A two-dimensional donor in a 135° sector with a Robin wall: Temple and Lehmann bounds

In effective atomic units, H = −½∇² − 1/r acts in the 2D continuum region r < 8, 0 < φ < 3π/4, with ∂ψ/∂r = −0.25ψ at r = 8 and ψ = 0 on the flat part of the boundary. The wave function is regular at r = 0. Enclose E, the lowest level with the angular factor sin(4φ/3). Levels are counted within that sector.

Bounds, including intermediate ones, are rounded outwards (lower ones down, upper ones up). Gaps and percentages come from the printed numbers.

If E < ρ ≤ E₂, the second level, then (H − E)(H − ρ) ≥ 0. That gives Temple's E ≥ ⟨H⟩ − variance/(ρ − ⟨H⟩) whenever ⟨H⟩ < ρ. A polynomial with one node whose local energy Hψ/ψ is proved to exceed 0.008 shows that E₂ does too. Rounding down, take ρ = 0.

The angular factor is an eigenfunction of the angular Laplacian with eigenvalue −16/9. Put r = 8x and write the radial function as r^(4/3) f(x). On 0 < x < 1,
  Hf = [−3x f″ − 11f′ − 48f]/(384x).
The measure is x^(11/3) dx, and f needs f′(1) = −(10/3)f(1). The first three basis functions are
  f₁ = 13 − 10x,  Hf₁ = −(257/192)/x + 5/4
  f₂ = 16x − 13x²,  Hf₂ = −(11/24)/x − 101/96 + (13/8)x
  f₃ = 19x² − 16x³,  Hf₃ = −133/96 − (1/4)x + 2x²
i, j | ⟨fᵢ, fⱼ⟩ | ⟨fᵢ, Hfⱼ⟩ | ⟨Hfᵢ, Hfⱼ⟩
1, 1 | 1269/238 | −12591/20944 | 712013/7569408
1, 2 | 33723/7820 | −3249/7616 | 1100705/16084992
2, 2 | 837/230 | −515727/1751680 | 191857/3655680
1, 3 | 21519/5980 | −40257/125120 | 432655/8042496
2, 3 | 54297/17342 | −10629/50048 | 3765179/84080640
3, 3 | 2079/754 | −781857/5549440 | 6678041/156149760

Alone, f₁ has ⟨H⟩ = −1399/12408 ≈ −0.11275 and variance 0.0049292. Subtracting 0.0049292/0.11275 ≈ 0.04372 gives E ≥ −0.1565.
The 2×2 secular equation ε² + 0.0969456ε − 0.00618796 ≈ 0 has roots −0.14087 and 0.043927 (rounded up), so E ≤ −0.14087. Lehmann's vector, which maximizes the Temple bound, is near
  f = 2f₁ − f₂ = 26 − 36x + 13x²,
  Hf = −(71/32)/x + 341/96 − (13/8)x,
with ⟨H⟩ ≈ −0.12864 and variance 0.003540. Subtracting 0.003540/0.1286 ≈ 0.02753 gives E ≥ −0.1562.
The 3×3 secular equation ε³ − 0.243283ε² − 0.0548892ε + 6.06289e-4 ≈ 0 has roots −0.14989, 0.010572 and 0.38261 (rounded up), so E ≤ −0.14989. Lehmann's vector is near
  f = 7f₁ − f₂ − f₃ = 91 − 86x − 6x² + 16x³,
  Hf = −(1711/192)/x + 179/16 − (11/8)x − 2x²,
with ⟨H⟩ ≈ −0.1216 and variance 0.004108. Subtracting 0.004108/0.1216 ≈ 0.0338 gives E ≥ −0.1554.

More polynomials close the gap, which is given relative to Δ = E₂ − E ≈ 0.160:
functions | Ritz upper | Temple with Ritz's vector | Lehmann lower | gap/Δ | seconds
1 | −0.112 | −0.157 | −0.157 | 0.28 | 0.001
2 | −0.140 | −0.174 | −0.156 | 0.10 | 0.002
3 | −0.1498 | −0.1620 | −0.1553 | 0.034 | 0.002
4 | −0.1514 | −0.1534 | −0.1531 | 0.011 | 0.003
6 | −0.1515327 | −0.1515408 | −0.1515394 | 4.2e-5 | 0.01
8 | −0.1515329616 | −0.1515329691 | −0.1515329670 | 3.4e-8 | 0.01

At ρ = 0, raising the lower bound from −0.1553 to −0.1515329670 closes 68% of the 3-function gap.

The sector's lowest level of H + g/r is concave in g, with slope ⟨1/r⟩. Local-energy bounds put it above −0.148553 at g = 0.01, above −0.154538 at g = −0.01 and below −0.151532 at g = 0. The two chords give 0.2979 ≤ ⟨1/r⟩ ≤ 0.3006.